Bazley's bounds for two particles on a sphere around a magnetic monopole, with Rydberg-dressed repulsion

Two charged particles on a sphere that is pierced evenly by five flux quanta have H = ½(π₁² + π₂²) + V, with V = 50/(1 + r⁶) along the chord r, for unit radius. The π are kinetic momenta, every Landau level is kept, and there is no Zeeman term. E is the second level with total angular momentum 0, whose states are spatially antisymmetric.

Bounds are rounded outwards (lower ones down, upper ones up). Gaps come from the printed numbers.

Write the state as f(r) times the free state in the lowest Landau level. On f, H = 5/2 + K + V, and means ⟨…⟩ have the weight r¹¹ on [0, 2]. Here Krᵏ = ¼k(k + 12) rᵏ − k(k + 10) rᵏ⁻², so Kr² = −24 + 7r². ⟨Krᵏ⟩ = 0 gives ⟨r²⟩ = 24/7, ⟨r⁴⟩ = 12, ⟨r⁶⟩ = 128/3, ⟨r⁸⟩ = 768/5 and ⟨r¹⁰⟩ = 6144/11.

K has eigenfunctions f₀ = 1 and f₁ = 1 − (7/24)r², at 0 and 7, and ⟨f₁²⟩ = ⟨1 − (7/12)r² + (49/576)r⁴⟩ = 1 − 2 + 49/48 = 1/48. If P projects on the first n, Schwarz's inequality gives Bazley's V ≥ P(PV⁻¹P)⁻¹P. K plus this smaller operator is an n × n matrix with all other levels untouched, so its levels are lower bounds. V⁻¹ = (1 + r⁶)/50 needs
⟨f₀|1 + r⁶|f₀⟩ = ⟨1 + r⁶⟩ = 1 + 128/3 = 131/3
⟨f₀|1 + r⁶|f₁⟩ = ⟨1 − (7/24)r² + r⁶ − (7/24)r⁸⟩ = 1 − 1 + 128/3 − 224/5 = −32/15
⟨f₁|1 + r⁶|f₁⟩ = ⟨1 − (7/12)r² + (49/576)r⁴ + r⁶ − (7/12)r⁸ + (49/576)r¹⁰⟩ = 1591/2640.
Normalized, V⁻¹ ≈ [[0.8733, −0.2956], [−0.2956, 0.5785]], which is inverted before rounding.
For n = 2, inverting and adding K gives [[1.384, 0.707], [0.707, 9.090]], with second eigenvalue 5.237 + √(3.853² + 0.707²) ≈ 9.154 < 16, so E − 5/2 ≥ 9.154.

Rayleigh–Ritz in the same functions gives upper bounds. Here are the bounds on E − 5/2, with gaps relative to V's shift of this level, about 3.01.
n | lower | upper | gap
2 | 9.154 | 10.910 | 58%
3 | 9.945 | 10.021 | 2.5%
4 | 10.0055 | 10.0083 | 0.093%
8 | 10.007513 | 10.007524 | 0.00037%
16 | 10.0075215893 | 10.0075215907 | 4.7×10⁻⁸%
Altogether 12.5075215893 ≤ E ≤ 12.5075215907.